A ring of 17 squares around 1/10 of a flux quantum

· A B C ·
D E ○ F G
H I ○ J K
L ○ ○ M ·
N O P Q ·

A flux f = 1/10 threads the hole ○, and the lettered unit squares are field-free, with Neumann walls. Bound the lowest eigenvalue λ₁ of the continuum magnetic Laplacian.

Bounds, including those on the difference between two levels, are rounded outwards (lower ones down, upper ones up). Gaps and that difference come from the printed bounds.

For an upper bound, let ψ have constant modulus, and let its phase change only across the strips from the hole to the outside: B, L, M, O and P of length 1; DE, FG, HI and JK of length 2; AEI of length 3. They cross at right angles in E and I, and add like resistors, to Σ1/length = 22/3, so λ₁ ≤ (π/5)²/(17×22/3) ≤ 0.00317.

From below, split ψ into its means on the squares and a remainder, which costs at least π². That gives 1/λ₁ ≤ 1/a + 1/π², where a is the lowest level of the squares' graph Laplacian, with the phase π/5 on NO. Less 0.00181, that matrix has these Gaussian pivots:

square | neighbours | diagonal | pivot
A | B E | 1.99819 | 1.998
B | A C | 1.99819 | 1.498
C | B F | 1.99819 | 1.331
D | E H | 1.99819 | 1.998
E | A D I | 2.99819 | 1.746
F | C G J | 2.99819 | 2.210
G | F K | 1.99819 | 1.546
H | D I L | 2.99819 | 2.351
I | E H | 1.99819 | 0.703
J | F K M | 2.99819 | 2.396
K | G J | 1.99819 | 0.640
L | H N | 1.99819 | 1.121
M | J Q | 1.99819 | 1.105
N | L O | 1.99819 | 1.093
O | N P | 1.99819 | 1.084
P | O Q | 1.99819 | 1.075
Q | M P | 1.99819 | 0.00017

All 17 are positive, so a > 0.00181 and λ₁ ≥ 0.00180. On Crouzeix–Raviart triangles of diameter h:

h | edges | Liu's bound | linear Ritz | gap/Ritz | time
1 | 117 | 0.00203 | 0.00254 | 20% | 20 ms
1/2 | 438 | 0.00215 | 0.00236 | 8.9% | 30 ms
1/4 | 1692 | 0.002208 | 0.002290 | 3.6% | 60 ms
1/8 | 6648 | 0.002231 | 0.002264 | 1.5% | 0.2 s

Given Liu's bound on a higher level, Lehmann–Goerisch with quartic elements encloses two.

f | graph bound | given | λ₁ | λ₂ | strips' bound
1/10 | 0.00180 | λ₃ ≥ 0.283 | 0.002247 to 0.002248 | 0.1683 to 0.1684 | 3π²/9350 ≤ 0.00317
1/5 | 0.00725 | λ₃ ≥ 0.32 | 0.008965 to 0.008966 | 0.1386 to 0.1387 | 6π²/4675 ≤ 0.0127
3/10 | 0.0161 | λ₃ ≥ 0.361 | 0.02006 to 0.02007 | 0.1085 to 0.1086 | 27π²/9350 ≤ 0.0286
2/5 | 0.0285 | λ₃ ≥ 0.397 | 0.03521 to 0.03522 | 0.08137 to 0.08139 | 24π²/4675 ≤ 0.0507
9/20 | 0.0355 | λ₃ ≥ 0.408 | 0.04371 to 0.04372 | 0.06983 to 0.06984 | 243π²/37400 ≤ 0.0642
1/2 | 0.0407 | λ₃ ≥ 0.412 | 0.04925 to 0.04926 | 0.06327 to 0.06329 | 3π²/374 ≤ 0.0792

At f = 1/2 they avoid crossing by 0.0140 to 0.0141, and the lower quartic state has these probabilities, in percent and uncertified:

  · 9.4 9.7 9.7   ·
7.6 8.3   ○ 8.7 8.6
6.0 7.0   ○ 6.8 7.7
3.2   ○   ○ 3.8   ·
1.2 0.2 0.4 1.7   ·